Free energy of a sixteen-vertex model on the square lattice

Each edge of the infinite square lattice is empty (0) or carries a bond (1). A vertex has Boltzmann weight 1 with no bond, two bonds at a right angle or four bonds; 3 with two bonds in line or three bonds; and is otherwise forbidden. Bound κ = lim Z^(1/N), where Z sums these weights on a rectangle of N vertices, with the outgoing edges free. The free energy per vertex is −kT ln κ.

Bounds are rounded outwards (lower ones down, upper ones up), and the gaps between them come from the printed numbers.

Let λₙ and μₙ be the growth factors of Z per row on an open strip and on a cylinder, with rows of n vertices. Building Z column by column instead uses a matrix S that is symmetric, because the weights are mirror symmetric. Rayleigh's principle for S, with half of a strip as trial vector, gives κ^(n−m) ≥ λₙ/λₘ for even m < n, and tr Sⁿ gives κⁿ ≤ μₙ for even n (Calkin–Wilf).

Each growth factor is the top eigenvalue of a transfer matrix T, in which a row stands for the n edges that lead to the next. Rows equivalent under spatial symmetry form one class. Entry (i, j) sums the weights of all rows of class j that can follow one of class i. Rows that are forbidden, or that nothing can follow, are left out.

With no vertices a row is one free edge, so λ₀ = 2.
Strip of 1, on 0, 1: T = [4 5; 5 10], so λ₁ = 7 + √34 ≈ 12.831.
Strip of 2, on 00, 01, 11: T = [10 26 17; 13 35 22; 17 44 52] has the characteristic factor x³ − 97x² + 1095x − 277, so λ₂ ≈ 84.004.
Cylinder of 2, joined both ways round, on 00, 01, 11: T = [10 18 11; 9 17 9; 11 18 28] has the characteristic factor x³ − 55x² + 481x − 111, so μ₂ ≈ 44.166.
Strip of 3, on 000, 001, 010, 011, 101, 111: T = [28 74 33 86 49 56; 37 91 43 114 54 76; 33 86 30 72 56 43; 43 114 36 139 76 118; 49 108 56 152 84 96; 56 152 43 236 96 268] maps (17, 22, 16, 29, 29, 51) to (9403, 12067, 8838, 16068, 15845, 28280), so 15845/29 ≤ λ₃ ≤ 28280/51. Numerically, λ₃ ≈ 552.37.
Cylinder of 3, on 000, 001, 011, 111: T = [28 81 93 36; 27 74 78 31; 31 78 110 54; 36 93 162 136] maps (24, 21, 29, 50) to (6870, 6014, 8272, 14315), so 8272/29 ≤ μ₃ ≤ 6014/21. Numerically, μ₃ ≈ 285.93.
Strip of 4, on 0000, 0001, 0010, 0011, 0101, 0110, 0111, 1001, 1011, 1111: T = [82 218 186 242 246 109 284 145 320 185; 109 259 244 326 298 142 377 150 400 250; 93 244 175 220 226 96 241 160 284 151; 121 326 220 413 291 115 461 220 544 406; 123 298 226 291 329 126 307 180 424 186; 109 284 192 230 252 180 444 185 302 274; 142 377 241 461 307 222 766 250 592 604; 145 300 320 440 360 185 500 180 480 340; 160 400 284 544 424 151 592 240 784 516; 185 500 302 812 372 274 1208 340 1032 1384] maps (11, 14, 10, 18, 13, 14, 24, 18, 24, 42) to (39770, 50843, 36253, 66054, 47660, 49773, 87107, 65225, 86634, 153351), so 49773/14 ≤ λ₄ ≤ 66054/18. Numerically, λ₄ ≈ 3635.4.
Cylinder of 4, on 0000, 0001, 0011, 0101, 0111, 1111: T = [82 324 364 174 408 119; 81 299 318 147 348 102; 91 318 409 138 480 190; 87 294 276 191 348 69; 102 348 480 174 677 270; 119 408 760 138 1080 712] maps (17, 15, 20, 14, 26, 46) to (32052, 28020, 37649, 26305, 49012, 86107), so 28020/15 ≤ μ₄ ≤ 32052/17. Numerically, μ₄ ≈ 1878.9.

Each eigenvalue lies between a Rayleigh quotient and the largest ratio (Tv)ᵢ/vᵢ of a positive vector (Collatz–Wielandt), and what follows uses those enclosures unrounded, or the exact values. The table takes the best m, and gives the least gap so far in ln κ over the estimated entropy, Δ ≈ 1.02 per vertex.
n | m | κ ≥ | κ ≤ | gap/Δ | time
1 | 0 | 6.4154 | – | – | <0.01 s
2 | 0 | 6.4809 | 6.6458 | 2.5% | <0.01 s
3 | 2 | 6.5754 | – | 1.0% | <0.01 s
4 | 2 | 6.5784 | 6.5838 | 0.080% | <0.01 s
5 | 4 | 6.5826 | – | 0.018% | <0.01 s
6 | 4 | 6.58277 | 6.58299 | 0.0033% | <0.01 s
7 | 6 | 6.582950 | – | 0.00060% | <0.01 s
8 | 6 | 6.5829555 | 6.5829643 | 0.00013% | <0.01 s
9 | 8 | 6.5829631 | – | 1.8×10⁻⁵% | <0.01 s
10 | 8 | 6.582963393 | 6.582963757 | 5.4×10⁻⁶% | 0.01 s
11 | 10 | 6.582963717 | – | 6.0×10⁻⁷% | 0.01 s

The trial vector may also weight the states 0, 1 along each side of the strip: (2, 3) lifts √(λ₂/λ₀) from 6.4809 to 6.5647, and (2, 3) lifts √(λ₄/λ₂) from 6.5784387 to 6.5829550.

Altogether 6.582963717 ≤ κ ≤ 6.582963757, so 1.8844850568 ≤ ln κ ≤ 1.8844850630. With all weights raised to the powers 1 ∓ 0.0002, μ₁₀ gives κ ≤ 6.581819262 and κ ≤ 6.584108511. As ln κ is convex in that power, chords to κ ≥ 6.582963717 bound its slope, the mean log weight per vertex: 0.86933 ≤ ⟨ln w⟩ ≤ 0.86944. So the entropy has 1.01504 ≤ ln κ − ⟨ln w⟩ ≤ 1.01516.